Exactly solvable pieces for the spin-1 Heisenberg model on a bond-depleted face-centred cubic lattice, J = (1, 1)

Spins 1 sit on an infinite face-centred cubic lattice with 1/6 of its bonds removed. Its 3D cell has one site (A), and A(1,0,0) is A shifted by (1,0,0) cells. Each cell's five bonds form two symmetry classes:
class 1, J₁ = 1: A–A(1,0,0), A–A(0,1,0), A–A(1,0,1), A–A(0,1,1) (making a connected net)
class 2, J₂ = 1: A–A(0,0,1) (making chains)
H = Σ J Sᵢ·Sⱼ counts each bond once, with ħ = 1. Bound the ground-state energy per site, e.

Decimal bounds are rounded outwards (lower ones down, upper ones up). Gaps and percentages come from the printed numbers.

Let cₖ be the mean of ⟨S·S⟩ over class k. The classes have 4 and 1 bonds per site, so e = 4c₁ + c₂. An operator inequality on a small piece, averaged over its symmetry copies, constrains c₁ and c₂ in any state. Minimizing e under such constraints gives a lower bound. A piece's sites are numbered as listed, and a sum of spins shares its letter with its quantum number.

Single bonds allow −2 ≤ c₁, c₂ ≤ 1, so e ≥ −10, with the optimum c = (−2, −2).

Stars.
(a) On the ten-arm star {A, A(1,0,0), A(−1,0,0), A(0,1,0), A(0,−1,0), A(0,0,1), A(0,0,−1), A(1,0,1), A(−1,0,−1), A(0,1,1), A(0,−1,−1)}, K = S₂+…+S₁₁ and T = S₁+K give S₁·K = (1/2)T(T+1) − (1/2)K(K+1) − 1, with minimum −11 at (K, T) = (10, 9) (next −10 at (9, 8), then −9 at (8, 7)). Its bonds 1–2, 1–3, 1–4, 1–5, 1–8, 1–9, 1–10, 1–11 (class 1) and 1–6, 1–7 (class 2) give 8c₁ + 2c₂ ≥ −11, which the last optimum's −20 violates.
By (a), e = (1/2)(8c₁ + 2c₂) ≥ −11/2, now at c = (−9/8, −1).

Simplices.
(b) On the triangle {A, A(0,−1,0), A(0,0,1)}, T = S₁+S₂+S₃ gives S₁·S₂ + S₁·S₃ + S₂·S₃ = (1/2)T(T+1) − 3, with minimum −3 at T = 0 (next −2 at 1, then 0 at 2). Its bonds 1–2, 2–3 (class 1) and 1–3 (class 2) give 2c₁ + c₂ ≥ −3, which the last optimum's −13/4 violates.
The new optimum also rests on a piece of an earlier kind.
(c) On the eight-arm star {A, A(1,0,0), A(−1,0,0), A(0,1,0), A(0,−1,0), A(1,0,1), A(−1,0,−1), A(0,1,1), A(0,−1,−1)}, K = S₂+…+S₉ and T = S₁+K give S₁·K = (1/2)T(T+1) − (1/2)K(K+1) − 1, with minimum −9 at (K, T) = (8, 7) (next −8 at (7, 6), then −7 at (6, 5)). Its eight bonds of class 1 give 8c₁ ≥ −9, which the last optimum's −9 just meets.
By (c) and (b), e = (1/4)(8c₁) + (2c₁ + c₂) ≥ −9/4 − 3 = −21/4, now at c = (−9/8, −3/4).

Complete multipartite pieces.
(d) On the square {A, A(1,0,0), A(0,0,−1), A(1,0,1)} (opposite corners first), K = S₁+S₂, L = S₃+S₄ and T = K+L give K·L = (1/2)T(T+1) − (1/2)L(L+1) − (1/2)K(K+1), with minimum −6 at (K, L, T) = (2, 2, 0) (next −5 at (2, 2, 1)). Its bonds 1–4, 2–3 (class 1) and 1–3, 2–4 (class 2) give 2c₁ + 2c₂ ≥ −6, which the last optimum's −15/4 satisfies.
They gain nothing, as c = (−9/8, −3/4) still satisfies both inequalities kept for these pieces. The other is 8c₁ ≥ −10, from equal weights on the complete bipartite graph of 2 + 4 sites {A, A(0,0,1), A(−1,0,0), A(0,−1,0), A(1,0,1), A(0,1,1)}.

Pieces with weighted inner bonds.
(e) On the four-triangle windmill {A, A(1,0,0), A(1,0,1), A(−1,0,0), A(−1,0,−1), A(0,1,0), A(0,1,1), A(0,−1,0), A(0,−1,−1)}, K = S₂+S₃, L = S₄+S₅, M = S₆+S₇, N = S₈+S₉, P = K+L+M+N and T = S₁+P give 2S₁·P + S₈·S₉ + S₆·S₇ + S₄·S₅ + S₂·S₃ = T(T+1) − P(P+1) + (1/2)N(N+1) + (1/2)M(M+1) + (1/2)L(L+1) + (1/2)K(K+1) − 10, with minimum −14 at (K, L, M, N, P, T) = (1, 1, 1, 1, 4, 3), (1, 1, 1, 2, 5, 4), (1, 1, 2, 2, 6, 5), (1, 2, 2, 2, 7, 6) and (2, 2, 2, 2, 8, 7) (next −13), up to swapping like groups of sites. Its eight class-1 and four class-2 bonds, counted with their weights, give 16c₁ + 4c₂ ≥ −14, which the last optimum's −21 violates.
By (e), e = (1/4)(16c₁ + 4c₂) ≥ −7/2, now at c = (−5/8, −1).

Trial states give upper bounds.
Put A up, reversing with each step along the first or second axis. Then 4 of 4 and 0 of 1 bonds are antiparallel, so c = (−1, 1) and e ≤ −3.
On each antiparallel bond, with i up and j down, now apply exp(−2iθ SˣᵢSʸⱼ), and write s = sin θ, u = cos θ. These gates commute, and a partner of spin S shortens a site's mean spin by u^(2S). Summing 2S over a site's partners gives m = 16. With g = uᵐ⁻¹, a gated bond's ⟨S·S⟩ is multiplied by gᵢgⱼ + s(gᵢ + gⱼ), and any other's by u^(2S) for each partner that its ends don't share:
  c₁ = −u³⁰ − 2su¹⁵
  c₂ = u¹⁶
At s = 0.07, c ≈ (−1.0639, 0.9615) and e ≤ −3.2941.

Each row keeps the pieces above it, except in the last column. Gaps run from the exact fractions above to the −3.2941 of the gated state, relative to its magnitude.
pieces added | inequalities kept for these pieces (the strongest for each left side) | e ≥ | gap | e ≥ from these and single bonds
single bonds | 4 | −10.0000 | 204% | −10.0000
stars | 7 | −5.5000 | 67% | −5.5000
simplices | 1 | −5.2500 | 59% | −7.0000
complete multipartite pieces | 2 | −5.2500 | 59% | −6.7500
pieces with weighted inner bonds | 41 | −3.5000 | 6.3% | −3.5000
The last column also rests on:
  for simplices, e = 2c₁ + (2c₁ + c₂) ≥ −4 − 3 = −7
  for complete multipartite pieces, e = (1/2)(2c₁ + 2c₂) + (3/8)(8c₁) ≥ −3 − 15/4 = −27/4
Of the inequalities kept in all rows together, 45 aren't printed above, as no bound in the table needs them.

So −3.5000 ≤ e ≤ −3.2941. With e ≤ −3.2941, single bonds and the lettered inequalities force −1.125 ≤ c₁ ≤ −0.323.

Varying J₂ alone also uses:
  8c₁ + 5c₂ ≥ −10, from weights 5 (1–2) and 1 (1–3, 1–4, 1–5, 1–6, 2–3, 2–4, 2–5, 2–6) on the 6-site piece {A, A(0,0,1), A(−1,0,0), A(0,−1,0), A(1,0,1), A(0,1,1)}
The bound is then a broken line:
J₂ | optimal c | e ≥
0 to 1 | (−9/8, 1) | −9/2 + J₂
1 to 2 | (−5/8, −1) | −5/2 − J₂